Ising network of seven spins with a mode that reaches two spins

With Pauli matrices X, Y, Z, and no cut-off on the quanta, whose energy is the unit,
H = h + a†a + gV(a + a†), g = 1,
h = 0.25(Z₁ + Z₂ + Z₃ + Z₄ + Z₅ + Z₆ + Z₇) − 0.25(Z₁Z₂ + Z₂Z₃ + Z₃Z₄ + Z₃Z₅ + Z₃Z₆ + Z₃Z₇ + Z₄Z₅ + Z₄Z₆),
V = X₃ + X₆.
Enclose the lowest energy E.

Bounds, which may include a small safety margin, are rounded outwards (lower ones down, upper ones up). Gaps come from the printed numbers.

h has the lowest level −3.750. With |A|² = A†A, dropping |a + gV|² leaves h − V² ≥ −6.658, where
V² = 2 + 2X₃X₆.
The bound ignores the commutators
C = [h, V] = 0.5i(Y₃ + Y₆) − 0.5i(Z₂Y₃ + Y₃Z₄ + Y₃Z₅ + Y₃Z₆ + Z₃Y₆ + Y₃Z₇ + Z₄Y₆),
D = [V, C] = −Z₃ − Z₆ + Z₂Z₃ + Z₃Z₄ + Z₃Z₅ + Z₃Z₇ + Z₄Z₆ − 2(Y₃Y₆ − Z₃Z₆),
C†C = 2.25 − 0.5(Z₂ + Z₃ + Z₅ + Z₆ + Z₇) − Z₄ + 0.5(Z₂Z₄ + Z₂Z₅ + Z₂Z₆ + Z₂Z₇ + Z₃Z₄ + X₃X₆ + Z₄Z₅ + Z₄Z₆ + Z₄Z₇ + Z₅Z₆ + Z₅Z₇ + Z₆Z₇) + Y₃Y₆ − 0.5(Z₂Y₃Y₆ + Y₃Z₅Y₆ + Y₃Y₆Z₇) − Y₃Z₄Y₆ + 0.5(Z₂Y₃Z₄Y₆ + Y₃Z₄Z₅Y₆ + Y₃Z₄Y₆Z₇).

Eigenstates have ⟨[H, Va]⟩ = ⟨(C − V)a − gV²⟩ = 0. Adding cg times this and its adjoint turns the square into |a + g(1 − c)V − gcC|², and leaves h − g²[(1 + c²)V² − c(1 − c)D + c²C†C]. Its lowest level, a lower bound on E for any c, is at least −6.434 at c = 0.03, −6.305 at 0.05, −6.080 at 0.1, −6.421 at 0.15 and −6.839 at 0.2 (near the best of eleven values tried, 50 ms in all). For c = 0.1 the operator is
h − 1.01V² + 0.09D − 0.01C†C = −2.0425 + 0.25Z₁ + 0.255(Z₂ + Z₅ + Z₇) + 0.165(Z₃ + Z₆) + 0.26Z₄ − 0.25Z₁Z₂ − 0.16(Z₂Z₃ + Z₃Z₅ + Z₃Z₇) − 0.005(Z₂Z₄ + Z₂Z₅ + Z₂Z₆ + Z₂Z₇ + Z₄Z₇ + Z₅Z₆ + Z₅Z₇ + Z₆Z₇) − 0.165(Z₃Z₄ + Z₄Z₆) − 2.025X₃X₆ − 0.19Y₃Y₆ − 0.07Z₃Z₆ − 0.255Z₄Z₅ + 0.005(Z₂Y₃Y₆ + Y₃Z₅Y₆ + Y₃Y₆Z₇) + 0.01Y₃Z₄Y₆ − 0.005(Z₂Y₃Z₄Y₆ + Y₃Z₄Z₅Y₆ + Y₃Z₄Y₆Z₇).

The adiabatic bound works with the coordinate q = (a + a†)/2 instead. The zero-point energy of an oscillator of frequency κ gives a†a ≥ (1 − κ²)q² − (1 − κ)/2, and what is left can be minimized at each q. The lowest level of h + 2qV is concave in q, so it lies above its chords, and its slope is at most 4 in size. At q = 0, ±0.4, …, ±2.4 it is at least −3.751, −4.309, −5.515, −6.939, −8.444, −9.986, −11.547. With κ = 0.05 the worst piece is −2.276 − 3.855q + 0.9975q² − 0.475, at q ≈ 1.932, so E ≥ −6.476. A finer and wider grid gives −6.474 at κ = 0.05, and a coherent state at q = 1.9 gives E ≤ −5.987.

Ritz gives −4.367 with 1 quantum, −4.828 with 2, −5.502 with 4, −5.960 with 8 and −6.0070267 with 16. From below, E ≥ x if every 128×128 pivot Fₙ = h + n − x − (n + 1)g²VFₙ₊₁⁻¹V is positive, where a completed square shows Fₙ ≥ n/2 for large n. With that and Ritz at 33 quanta, E is in [−6.0070333, −6.0070332] (0.4 s). Relative to the shift from h's level (≈ 2.26) the gaps are 29% (square), 3.2% (commutator) and 21% (adiabatic).

uncertified means | h | V² | D | C†C
lowest level at c = 0 | −3.15 | 3.51 | 8.11 | 6.67
at c = 0.1 | −1.65 | 3.96 | −3.35 | 12.83
Ritz state, with ⟨a†a⟩ ≈ 3.7 | −2.27 | 3.85 | 2.25 | 8.80

As g varies, with the lower bounds on the left:
g | square | commutator (c) | adiabatic (κ) | E | coherent state
0.25 | −3.880 | −3.822 (0.2) | −3.821 (0.88) | [−3.793, −3.792] | −3.749
0.5 | −4.321 | −4.074 (0.2) | −4.075 (0.45) | [−3.961, −3.960] | −3.749
0.75 | −5.206 | −4.657 (0.2) | −4.901 (0.15) | [−4.532, −4.531] | −4.433
1 | −6.658 | −6.080 (0.1) | −6.474 (0.05) | [−6.008, −6.007] | −5.987
1.5 | −11.329 | −10.942 (0.03) | −11.352 (0.05) | [−10.858, −10.857] | −10.853
2 | −18.190 | −17.858 (0.02) | −18.309 (0) | [−17.810, −17.809] | −17.808